Al–H stretches of bromoalumane with 4 quanta

In bromoalumane (SMILES [AlH2][Br]), take 2 Al–H bonds that share their Al atom, and no other motion. With Δrᵢ a bond's extension and Morse parameters a = 1.36 Å⁻¹, let xᵢ = aᵢΔrᵢ ∈ ℝ, pᵢ = −i∂/∂xᵢ and yᵢ = 1 − exp(−xᵢ). Masses, angles and B3LYP/def2-TZVPP force constants, rounded, give in cm⁻¹

H = 32.1(p₁² + p₂²) − 1.31p₁p₂ + 30400(y₁² + y₂²) + 710y₁y₂.

With eigenvalues E₀ ≤ E₁ ≤ … counted by multiplicity, enclose the cluster E₁₀ to E₁₄, in which the bonds share 4 quanta. All claims are about this model, not about experiment.

Bounds, including derived ones and the highest Ritz value, are rounded outwards (lower ones down, upper ones up), and the fraction paid for each cross term is rounded up. Percentages come from the printed numbers.

Uncoupled, the Morse levels are 1975.692(v + ½) − 32.1(v + ½)². In products of those states the cluster's diagonal energies are 9222.1 for |40⟩, |04⟩; 9416.9 for |31⟩, |13⟩; 9481.9 for |22⟩. Moving one quantum gives elements such as ⟨40|H|31⟩ = −15.1 and ⟨31|H|22⟩ = −18.6; for harmonic bonds 1 and 2 with a single quantum it would be −0.655·30.77 + 355/30.77 = −8.6, where 30.77 is √(30400/32.1). The eigenvalues of this block are the usual local-mode estimate, and are not bounds.

To count levels, pay for each cross term out of its two squares (2|ab| ≤ a² + b²). That leaves 0.979 of the pᵢ² terms and 0.988 of the yᵢ² terms, so H is at least a sum of Morse oscillators with levels 1943.073(v + ½) − 31.4259(v + ½)². It gives E₁₀ ≥ 9071.1, which is 149 too low. But it has just 15 states with at most 4 quanta, and the lowest of the others, |05⟩, proves E₁₅ ≥ 10699.9.

That is 1208 above the highest Ritz value in those 15 products, 9492.12, so Temple's inequality, with that Ritz vector's variance, gives E₁₄ ≥ 9485.72. For the other levels it would divide by spacings inside the cluster. Lehmann's method needs only the outer gap: if (H − λ)(H − 10699.9) is negative on a j-dimensional space, then E_(15−j) > λ. The table gives the distance between Lehmann's and Ritz's bounds before rounding (but with their floating-point margins), for three levels and for the widest in the cluster, which is also given relative to the cluster's spread of 270.

quanta in the basis | functions | E₀ | E₁₀ | E₁₄ | widest | widest/spread | time
≤ 4 | 15 | 2.7×10⁻⁵ | 3.0 | 6.4 | 6.4 | 2.4% | 20 ms
≤ 6 | 28 | 3.7×10⁻⁷ | 0.43 | 0.56 | 0.98 | 0.36% | 30 ms
≤ 8 | 45 | 1.6×10⁻⁷ | 0.0067 | 0.0079 | 0.011 | 0.0041% | 30 ms
≤ 10 | 66 | 1.9×10⁻⁷ | 0.00019 | 0.00018 | 0.00022 | 8.1×10⁻⁵% | 50 ms

The best enclosures are 1959.57880 ≤ E₀ ≤ 1959.57881 and the following. The last column is the Ritz state's weight on products with all quanta in one bond, uncertified.

level | enclosure | block's eigenvalue | which is | weight
E₁₀ | [9219.66982, 9219.67002] | 9220.89 | too high | 0.99
E₁₁ | [9219.72110, 9219.72131] | 9220.94 | too high | 0.99
E₁₂ | [9406.87757, 9406.87776] | 9408.12 | too high | 0.01
E₁₃ | [9417.66589, 9417.66612] | 9418.88 | too high | 0.01
E₁₄ | [9489.98456, 9489.98475] | 9491.17 | too high | 0.0002

The same calculation encloses the lower clusters. The lowest 2 levels of a cluster span [16.414, 16.415] with 1 quantum, [4.2455, 4.2456] with 2, [0.54164, 0.54168] with 3 and [0.05108, 0.05149] with 4. So for these Al–H bonds the span provably shrinks from 1 to 4 quanta.

Gaps and ratios use the printed bounds unless stated. Intermediate decimals and uncertified values are each rounded from full precision.